44 electrons in a three-dimensional parabolic dot

N = 44 electrons have H = Σ½(pᵢ² + rᵢ²) + ΣV(rᵢⱼ) on ℝ³, in oscillator units, with V = 1/r for each of 946 pair distances r. This is Hooke's atom with ω = 1 in atomic units. E is the ground-state energy.

Bounds are rounded outwards (lower ones down, upper ones up), and the constants in the tangent bound in the safe direction. Gaps come from the printed numbers.

Filling shells gives 2 × 1.5 + 6 × 2.5 + 12 × 3.5 + 20 × 4.5 + 4 × 5.5 = 172 for V = 0, of which 170.5 is internal. Keeping fractions x of the internal kinetic energy and y of the trap leaves 170.5√(xy).

Tangent: convexity in r² gives 1/r ≥ 3/(2 × 3.9) − r²/(2 × 3.9³). Over 946 pairs that uses 44 × 1/3.9³ ≤ 0.741753 of the trap, so E ≥ 1.5 + 170.5√0.258247 + 1419/3.9, at least 451.99.

Pairs: give them 0.15 of the kinetic energy and 0.78 of the trap, as 0.3p²/44 + 0.78r²/88 + 1/r each. Its levels are certified to be at least 0.4046 if even and 0.4056 if odd, and the Young diagram [2²²] allows the most even pairs, (946 − 440)/2 = 253. So E ≥ 1.5 + 170.5√(0.85 × 0.22) + 253 × 0.4046 + 693 × 0.4056 ≥ 458.67. Giving them everything, as Hall and Post do, yields 446.49.

Onsager: centre a countercharge 44 on the centre of mass, ρ = 0, filling a ball of radius 3.85. Its potential is at least 66(1 − ρ²/44.4675)/3.85, and its self-energy is 1161.6/3.85. Spreading each electron in a ball of radius 3.85/∛44 costs at most 0.9∛44/3.85. As field energy is positive, ΣV + 0.77103 × ½Σρᵢ² ≥ 1 × (452.571 − 36.312) up to rounding, so E ≥ 1.5 + 170.5√0.22897 + 416.259, at least 499.34.

From above, average the C(30, 4) determinants of least quanta at internal frequency Ω. By relative quanta q, with 1/r in units of √(Ω/2π):
q | pairs | ⟨1/r⟩ | product
0 | 112603/1856 | 2 | 121.339
1 | 68049/232 | 4/3 | 391.086
2 | 50475/464 | 7/6 | 126.913
3 | 32565/116 | 1 | 280.733
4 | 61945/928 | 11/12 | 61.188
5 | 25893/232 | 5/6 | 93.006
6 | 7091/464 | 25/32 | 11.939
7 | 252/29 | 35/48 | 6.336
8 | 315/1856 | 133/192 | 0.118
The sum is 1092.658, so the energy is 1.5 + 85.25(Ω + 1/Ω) + 435.907√Ω, and Ω = 0.46 gives E ≤ 521.69.

Relative to the shift 521.69 − 172, the gaps are 20% for the tangent, 18% for pairs and 6.4% for Onsager, so 499.34 ≤ E ≤ 521.69.

For other N:
N | free | tangent point | tangent bound | radius | Onsager | Ω | upper
22 | 69 | 3.25 | 148.56 | 3.2 | 158.98 | 0.55 | 168.61
43 | 166.5 | 3.9 | 435.35 | 3.8 | 480.49 | 0.46 | 502.20
45 | 177.5 | 3.95 | 468.87 | 3.85 | 518.39 | 0.46 | 541.45
88 | 432 | 4.75 | 1392.42 | 4.7 | 1577.50 | 0.38 | 1629.01